Classical spins with pseudo-dipolar terms on the diamond lattice, with J₁, P₁ and J₃

The infinite diamond lattice has sites (0,0,0), (1,1,1), repeated with periods (2,2,0), (2,0,2) and (0,2,2), with metric R² = x² + y² + z². Each site has a classical unit vector S in three dimensions, and each pair of class 1 has the energy J₁ S·S′ + P₁(n·S)(n·S′) and each pair of class 3 has the energy J₃ S·S′. For the separation (x, y, z) from S to S′, n is the shortest integer vector along it.

class | R² | example | pairs per site
1 | 3 | (0,0,0) to (1,1,1) | 2
3 | 11 | (0,0,0) to (−3,1,1) | 6

Bound the ground-state energy per site, E₀, for (J₁, P₁, J₃) = (−5, 1, −2), (−3, −2, 1), (1, 1, 2) and (3, 1, −2).

Lower bounds given as decimals are rounded down. Gaps come from the printed bounds.

The Luttinger–Tisza method relaxes |S| = 1 on every site to ⟨|S|²⟩ = 1 on average. The energy is then a quadratic form in Fourier modes, so E₀ ≥ min λ(k), where λ is the lowest eigenvalue of Λ = ½ Σ M e^(ik·r), summed over the separations r from one sublattice to another, with M the matrix of a bond S·MS′. Here k·r = ux + vy + wz, and the sublattices are those of (0,0,0) and (1,1,1). The nonzero upper entries are
Λ(1x,2x) = Λ(1y,2y) = Λ(1z,2z) = 2J₁(cos u cos v cos w − i sin u sin v sin w) + 2P₁(cos u cos v cos w − i sin u sin v sin w) + 2J₃(cos 3u cos v cos w + i sin 3u sin v sin w + cos u cos 3v cos w + i sin u sin 3v sin w + cos u cos v cos 3w + i sin u sin v sin 3w)
Λ(1x,2y) = Λ(1y,2x) = 2P₁(i cos u cos v sin w − sin u sin v cos w)
Λ(1x,2z) = Λ(1z,2x) = 2P₁(i cos u sin v cos w − sin u cos v sin w)
Λ(1y,2z) = Λ(1z,2y) = −2P₁(cos u sin v sin w − i sin u cos v cos w)

Symmetric points of the zone, with some exact eigenvalues, are:
k₁ = (0°, 0°, 0°): −2J₁ − 2P₁ − 6J₃ (×3), 2J₁ + 2P₁ + 6J₃ (×3)
k₂ = (90°, 0°, 0°): −2P₁ (×2), 0 (×2), 2P₁ (×2)
k₃ = (90°, 45°, 0°): −2P₁ (×2), 0 (×2), 2P₁ (×2)
k₄ = (45°, 45°, 45°): J₁ − P₁ − 3J₃, J₁ + 2P₁ − 3J₃ (×2), 3J₃ − J₁ − 2P₁ (×2), P₁ + 3J₃ − J₁

For (−5, 1, −2), the largest singular value of M is 5 in class 1 and 2 in class 3, so term by term E₀ ≥ −2·5 − 6·2 = −22.
In floating point, λ = −20, −2, −2, −3 at the symmetric points. The least found is −20, at k₁. A grid of N steps along each reciprocal period misses at most B(2π/N)²/8, where B sums bounds on Λ's second derivatives in those phases. With B = 63/2, the grids N = 8, 64, 8192 (refined only where needed, in interval arithmetic) each have the least λ = −20, and so prove E₀ ≥ −22.5, −20.038, −20.0001, in 0.1 s.
Parallel spins along (−1,0,0) have energies per site, coupling by coupling, of (−10, 2, −12) and E = −20. So −20.0001 ≤ E₀ ≤ −20. Relative to the size of the upper bound, the gaps were 10% (terms) and 0.00050% (Luttinger–Tisza, all from the grid and rounding).

For (−3, −2, 1), the largest singular value of M is 9 in class 1 and 1 in class 3, so term by term E₀ ≥ −2·9 − 6·1 = −24.
Here λ = −4, −4, −4, −10 at the symmetric points. The least found is −10, at k₄. With B = 45/2, the grids N = 8, 64, 8192 each have the least λ = −10, and so prove E₀ ≥ −11.8, −10.028, −10.0001, in 1 s.
Collinear spins with periods (2,0,2), (0,2,2), (2,2,−4), pointing along [0,−1,−1] at (0,0,0), (1,1,1); [0,1,1] at (4,0,0), (5,1,1), have energies (−3, −4, −3) and E = −10. So −10.0001 ≤ E₀ ≤ −10. The gaps were 140% (terms) and 0.0010% (Luttinger–Tisza, all from the grid and rounding).

For (1, 1, 2), the largest singular value of M is 4 in class 1 and 2 in class 3, so term by term E₀ ≥ −2·4 − 6·2 = −20.
Here λ = −16, −2, −2, −6 at the symmetric points. The least found is −16, at k₁. With B = 117/4, the grids N = 8, 64, 8192 each have the least λ = −16, and so prove E₀ ≥ −18.3, −16.036, −16.0001, in 0.2 s.
Collinear spins with periods (2,2,0), (2,0,2), (0,2,2), pointing along [0,−1,0] at (0,0,0); [0,1,0] at (1,1,1), have energies (−2, −2, −12) and E = −16. So −16.0001 ≤ E₀ ≤ −16. The gaps were 25% (terms) and 0.00063% (Luttinger–Tisza, all from the grid and rounding).

For (3, 1, −2), the largest singular value of M is 6 in class 1 and 2 in class 3, so term by term E₀ ≥ −2·6 − 6·2 = −24.
Here λ = −4, −2, −2, −11 at the symmetric points. The least found is −11, at k₄. With B = 63/2, the grids N = 8, 64, 8192 each have the least λ = −11, and so prove E₀ ≥ −13.5, −11.038, −11.0001, in 1 s.
Collinear spins with periods (2,0,2), (0,2,2), (2,2,−4), pointing along [0,1,1] at (0,0,0), (5,1,1); [0,−1,−1] at (1,1,1), (4,0,0), have energies (−3, −2, −6) and E = −11. So −11.0001 ≤ E₀ ≤ −11. The gaps were 118% (terms) and 0.00091% (Luttinger–Tisza, all from the grid and rounding).